Squares of differential operators for a quartic dispersion

(a) On the line, with p = −i d/dx, let H = p⁴ − 6p² + 2x⁴ − (1/2)x². Enclose E₀, the infimum of ⟨H⟩.
(b) As in (a), with H = p⁴ − 6p² + 3x⁴ − (1/2)x².
(c) As in (a), with H = p⁴ − 6p² + 4x⁴ − (1/2)x².

Bounds are rounded outwards (lower ones down, upper ones up). Gaps and percentages come from the rounded numbers as printed.

(a) H is real, so take ψ real. Products are reduced by parts: ∫fψψ′ = −½∫f′ψ², ∫fψ′ψ″ = −½∫f′ψ′² and ∫fψψ″ = ∫(½f″ψ² − fψ′²).

The squares
  ‖ψ″ + 3ψ‖² = ⟨p⁴ − 6p² + 9⟩
  2‖x²ψ − (1/8)ψ‖² = ⟨2x⁴ − (1/2)x² + 1/32⟩
add up to ⟨H + 289/32⟩, so E₀ ≥ −289/32 > −9.04.

Mixing xψ′ into the squares does better:
  ‖ψ″ + (7/5)x²ψ + (33/20)xψ′ + (11/5)ψ‖² = ⟨p⁴ − (31/400)px²p − (121/20)p² + (49/25)x⁴ − (77/100)x² + 401/100⟩
  (1/25)‖x²ψ + xψ′ − (3/4)ψ‖² = ⟨(1/25)px²p + (1/25)x⁴ − (9/50)x² + 21/400⟩
  (3/80)‖xψ′ + (4/3)ψ‖² = ⟨(3/80)px²p + 1/60⟩
  (1/20)‖ψ′ + 3xψ‖² = ⟨(1/20)p² + (9/20)x² − 3/20⟩
These add up to ⟨H + 943/240⟩, so E₀ ≥ −943/240 > −3.93.

The state e^(−x²) has ⟨p⁴⟩ = 3, ⟨p²⟩ = 1, ⟨x⁴⟩ = 3/16 and ⟨x²⟩ = 1/4, so E₀ ≤ 3 − 6 + 3/8 − 1/8 = −11/4 = −2.75.

The state (1 − 2x²/3)e^(−2x²/3) has ⟨p⁴⟩ = 236/33, ⟨p²⟩ = 62/33, ⟨x⁴⟩ = 27/64 and ⟨x²⟩ = 21/88, so E₀ ≤ 236/33 − 124/11 + 27/32 − 21/176 = −3587/1056 < −3.39.

So −3.93 ≤ E₀ ≤ −3.39, a gap of 10% of the height above the least value of H's Weyl symbol (5.31). Numerically (uncertified) E₀ ≈ −3.725. On the same scale the lower bounds −9.04 and −3.93 miss it by 100% and 3.9%, and the upper bounds −2.75 and −3.39 by 18% and 6.3%.

(b) The squares
  ‖ψ″ + 3ψ‖² = ⟨p⁴ − 6p² + 9⟩
  3‖x²ψ − (1/6)ψ‖² = ⟨3x⁴ − x² + 1/12⟩
  (1/2)‖xψ‖² = ⟨(1/2)x²⟩
add up to ⟨H + 109/12⟩, so E₀ ≥ −109/12 > −9.09.

Mixing xψ′ into the squares does better:
  ‖ψ″ + (43/25)x²ψ + (46/25)xψ′ + (11/5)ψ‖² = ⟨p⁴ − (34/625)px²p − (156/25)p² + (1849/625)x⁴ − (1204/625)x² + 529/125⟩
  (26/625)‖x²ψ + (11/13)xψ′ − (15/26)ψ‖² = ⟨(242/8125)px²p + (26/625)x⁴ − (96/625)x² + 111/3250⟩
  (8/325)‖xψ′ + (1/2)ψ‖² = ⟨(8/325)px²p − 2/325⟩
  (6/25)‖ψ′ + (7/3)xψ‖² = ⟨(6/25)p² + (98/75)x² − 14/25⟩
  (41/150)‖xψ‖² = ⟨(41/150)x²⟩
These add up to ⟨H + 37/10⟩, so E₀ ≥ −37/10 = −3.7.

The state e^(−x²) has ⟨p⁴⟩ = 3, ⟨p²⟩ = 1, ⟨x⁴⟩ = 3/16 and ⟨x²⟩ = 1/4, so E₀ ≤ 3 − 6 + 9/16 − 1/8 = −41/16 < −2.56.

The state (1 − x²/2)e^(−3x²/4) has ⟨p⁴⟩ = 91/16, ⟨p²⟩ = 55/36, ⟨x⁴⟩ = 11/81 and ⟨x²⟩ = 5/27, so E₀ ≤ 91/16 − 55/6 + 11/27 − 5/54 = −1367/432 < −3.16.

So −3.70 ≤ E₀ ≤ −3.16, a gap of 9.7% of the height above the least value of H's Weyl symbol (5.58). Numerically (uncertified) E₀ ≈ −3.444. On the same scale the lower bounds −9.09 and −3.70 miss it by 101% and 4.6%, and the upper bounds −2.56 and −3.16 by 16% and 5.1%.

(c) The squares
  ‖ψ″ + 3ψ‖² = ⟨p⁴ − 6p² + 9⟩
  4‖x²ψ − (1/8)ψ‖² = ⟨4x⁴ − x² + 1/16⟩
  (1/2)‖xψ‖² = ⟨(1/2)x²⟩
add up to ⟨H + 145/16⟩, so E₀ ≥ −145/16 > −9.07.

Mixing xψ′ into the squares does better:
  ‖ψ″ + 2x²ψ + 2xψ′ + (11/5)ψ‖² = ⟨p⁴ − (32/5)p² + 4x⁴ − (16/5)x² + 111/25⟩
  (2/5)‖ψ′ + (5/2)xψ‖² = ⟨(2/5)p² + (5/2)x² − 1⟩
  (1/5)‖xψ‖² = ⟨(1/5)x²⟩
These add up to ⟨H + 86/25⟩, so E₀ ≥ −86/25 = −3.44.

The state e^(−x²) has ⟨p⁴⟩ = 3, ⟨p²⟩ = 1, ⟨x⁴⟩ = 3/16 and ⟨x²⟩ = 1/4, so E₀ ≤ 3 − 6 + 3/4 − 1/8 = −19/8 < −2.37.

The state (1 − x²/2)e^(−3x²/4) has ⟨p⁴⟩ = 91/16, ⟨p²⟩ = 55/36, ⟨x⁴⟩ = 11/81 and ⟨x²⟩ = 5/27, so E₀ ≤ 91/16 − 55/6 + 44/81 − 5/54 = −3925/1296 < −3.02.

So −3.44 ≤ E₀ ≤ −3.02, a gap of 7.3% of the height above the least value of H's Weyl symbol (5.77). Numerically (uncertified) E₀ ≈ −3.247. On the same scale the lower bounds −9.07 and −3.44 miss it by 101% and 3.3%, and the upper bounds −2.37 and −3.02 by 15% and 3.9%.